Slicing a planar region

A particle is confined by hard walls to |x| < 1 and 0 < y < w, where w = 1/3 − x⁴/6. Enclose the lowest eigenvalue E₀ of −∇².

Bounds are rounded outwards (lower ones down, upper ones up), and the constants 5.78 and 49/5 are rounded down. Gaps and percentages come from the rounded numbers as printed.

As
  1/3 − w = x⁴/6 ≥ 0
the region fits in a rectangle, and E₀ ≥ π²(1/4 + 9) = 37π²/4 > 91.29. The region's area is 2/3 − 1/15 = 3/5, so by Faber–Krahn, with the unit disc's level above 5.78, E₀ ≥ 5.78π/(3/5) = 289π/30 > 30.26.

Each vertical slice costs at least π²/w², and π² > 49/5. So for any f(x) > 0, E₀ ≥ inf U with U = 49/(5w²) − f″/f.

f = (1 − x²)e^(−x²/4) has −f″/f = 5/2 − x²/4, and
  (2 − x⁴)²(U − 725/8) = 3/10 − x² + 705x⁴/2 + x⁶ − 705x⁸/8 − x¹⁰/4 = (5/6)(x² − 3/5)² + x⁴(1 − x²)(699/8 + 707x²/8 + x⁴/4) + 6343x⁴/24 ≥ 0
so E₀ ≥ 725/8 > 90.62.

f = e^(−2x²) has −f″/f = 4 − 16x², and
  (2 − x⁴)²(U − 274/3) = 52/15 − 64x² + 1048x⁴/3 + 64x⁶ − 262x⁸/3 − 16x¹⁰ = (3840/13)(x² − 13/120)² + x⁴(1 − x²)(118/3 + 310x²/3 + 16x⁴) + 190x⁴/13 ≥ 0
so E₀ ≥ 274/3 > 91.33.

The state g(x)√(2/w) sin(πy/w) has the energy ∫[g′² + π²g²/w² + (π²/3 + 1/4)g²w′²/w²] and the squared norm ∫g², if g(±1) = 0. For g = 3(1 − x²)²w = 1 − 2x² + x⁴/2 + x⁶ − x⁸/2,
  ∫g′² = 32/3 − 32/5 − 88/7 + 112/9 + 40/11 − 96/13 + 32/15 = 113728/45045
  ∫g²/w² = 18 − 24 + 108/5 − 72/7 + 2 = 256/35
  ∫g²w′²/w² = 8/7 − 32/9 + 48/11 − 32/13 + 8/15 = 1024/45045
  ∫g² = 2 − 8/3 + 2 − 19/18 + 6/11 + 1/13 − 2/15 + 1/34 = 87104/109395
so E₀ ≤ [113728/45045 + 256/45045 + π²(256/35 + 1024/135135)]/(87104/109395) < 93.94.

So 91.33 ≤ E₀ ≤ 93.94, a gap of 2.8% of E₀ itself. Numerically (uncertified) E₀ ≈ 93.815. On the same scale the lower bounds 91.29, 30.26, 90.62 and 91.33 miss it by 2.7%, 68%, 3.4% and 2.6%, and the upper by 0.13%.